A metal ion with 4 nuclei, in a field

An electron spin 1/2 has H = 100 Sᶻ + Σ A S·I (model values, MHz) with 1 × ⁵¹V (I = 7/2, A = 60), 2 × ¹⁹F (I = 1/2, A = 15) and 1 × ¹⁴N (I = 1, A = 12). Bound the lowest energy E at M = Sᶻ + Σ Iᶻ = −4, 0 and 3.

Bounds are rounded outwards (lower ones down, upper ones up), and the pieces' minima and the coefficients in Hψ/ψ are rounded down. Gains and percentages come from the printed bounds.

A star of bonds has no sign problem, so by Perron–Frobenius each group's total spin K is maximal in the lowest state, K = (7/2, 1, 1). Give each a piece A S·K + βSᶻ − μm, with m = Sᶻ + Kᶻ. These sum to H − μM if Σβ = 100 + 2μ, and then E ≥ μM + the sum of their minima. Their lower Breit–Rabi levels are −A/4 − μm − ½√(A²(K+½)² + 2Aβm + β²), or AK/2 ± β/2 − μm in the stretched states m = ±(K+½). With μ = 0, β = (57, 24, 19) gives E ≥ −157.627 − 22.739 − 18.108 = −198.474 at every M.

Barta's bound is E ≥ min Hψ/ψ for any ψ > 0, with the off-diagonal elements made negative. View a group as 2K qubits with n up, and take ψ = Π zⁿ. To the diagonal energy, flip-flops add −Σ|A|z(2K − n)/2 with the electron up, and −Σ|A|n/(2z) with it down.

M = −4. The basis state Sᶻ = 1/2, Kᶻ = (−7/2, −1, 0) gives E ≤ (100 − 60×7/2 − 15×1)/2 = −62.5. With μ = −12 the minima are:
  A = 60, β = 80, at m = −2: −15 − 24 − ½√(240² − 19200 + 80²) ≥ −144.831
  A = 15, β = −2, at m = −1/2: −3.75 − 6 − ½√(22.5² + 30 + 2²) ≥ −21.372
  A = 12, β = −2, at m = −1/2: −3 − 6 − ½√(18² + 24 + 2²) ≥ −18.381
So E ≥ −144.831 − 21.372 − 18.381 + 48 = −136.584. With z = (0.389, 0.0753, 0.0594), Hψ/ψ is at least:
  electron up, Σn = 1: −152.033 + 41.67n₁ + 8.064n₂ + 6.356n₃, least at (0, 0, 1): −145.677
  electron down, Σn = 2: 68.5 − 107.121n₁ − 107.102n₂ − 107.011n₃, least at (2, 0, 0): −145.742
So E ≥ −145.742 by Barta. Diagonalizing 9 states certifies [−123.752, −123.751], with ⟨Kᶻ⟩ ≈ (−2.23, −0.94, −0.96).

M = 0. The basis state Sᶻ = −1/2, Kᶻ = (5/2, −1, −1) gives E ≤ −(100 + 60×5/2 − 15×1 − 12×1)/2 = −111.5. With μ = −7 the minima are:
  A = 60, β = 59, at m = 0: −15 − ½√(240² + 59²) ≥ −138.573
  A = 15, β = 15, at m = −1/2: −3.75 − 3.5 − ½√(22.5² − 225 + 15²) ≥ −18.500
  A = 12, β = 12, at m = −1/2: −3 − 3.5 − ½√(18² − 144 + 12²) ≥ −15.500
So E ≥ −138.573 − 18.500 − 15.500 = −172.573. With z = (1.3, 1, 1), Hψ/ψ is at least:
  electron up, Σn = 5: −368.5 + 69n₁ + 15n₂ + 12n₃, least at (1, 2, 2): −245.5
  electron down, Σn = 6: 68.5 − 53.077n₁ − 15n₂ − 12n₃, least at (6, 0, 0): −249.962
So E ≥ −249.962 by Barta. Diagonalizing 18 states certifies [−161.202, −161.201], with ⟨Kᶻ⟩ ≈ (1.66, −0.62, −0.76).

M = 3. The basis state Sᶻ = −1/2, Kᶻ = (7/2, 1, −1) gives E ≤ −(100 + 60×7/2 + 15×1 − 12×1)/2 = −156.5. With μ = −5 the minima are:
  A = 60, β = 45, at m = 2: −15 + 10 − ½√(240² + 10800 + 45²) ≥ −137.689
  A = 15, β = 20, at m = 1/2: −3.75 + 2.5 − ½√(22.5² + 300 + 20²) ≥ −18.616
  A = 12, β = 25, at m = −1/2: −3 − 2.5 − ½√(18² − 300 + 25²) ≥ −18.238
So E ≥ −137.689 − 18.616 − 18.238 − 15 = −189.543. With z = (3.3, 16, 3.1), Hψ/ψ is at least:
  electron up, Σn = 8: −1038.7 + 129n₁ + 127.5n₂ + 24.6n₃, least at (4, 2, 2): −218.5
  electron down, Σn = 9: 68.5 − 39.091n₁ − 7.969n₂ − 7.936n₃, least at (7, 2, 0): −221.075
So E ≥ −221.075 by Barta. Diagonalizing 14 states certifies [−179.46, −179.45], with ⟨Kᶻ⟩ ≈ (3.10, 0.47, −0.16).

Each bound's distance from the upper end of E's enclosure, relative to that end's gain below the basis state. The last two bounds optimize a log ψ that is quadratic in the n's:
M | gain | pieces | Barta | quadratic, lower | quadratic, upper
−4 | 61.251 | 21% | 36% | −123.752 (<0.01%) | −123.751 (<0.01%)
0 | 49.701 | 23% | 179% | −162.88 (3.4%) | −161.175 (0.052%)
3 | 22.95 | 44% | 181% | −182.32 (13%) | −179.29 (0.70%)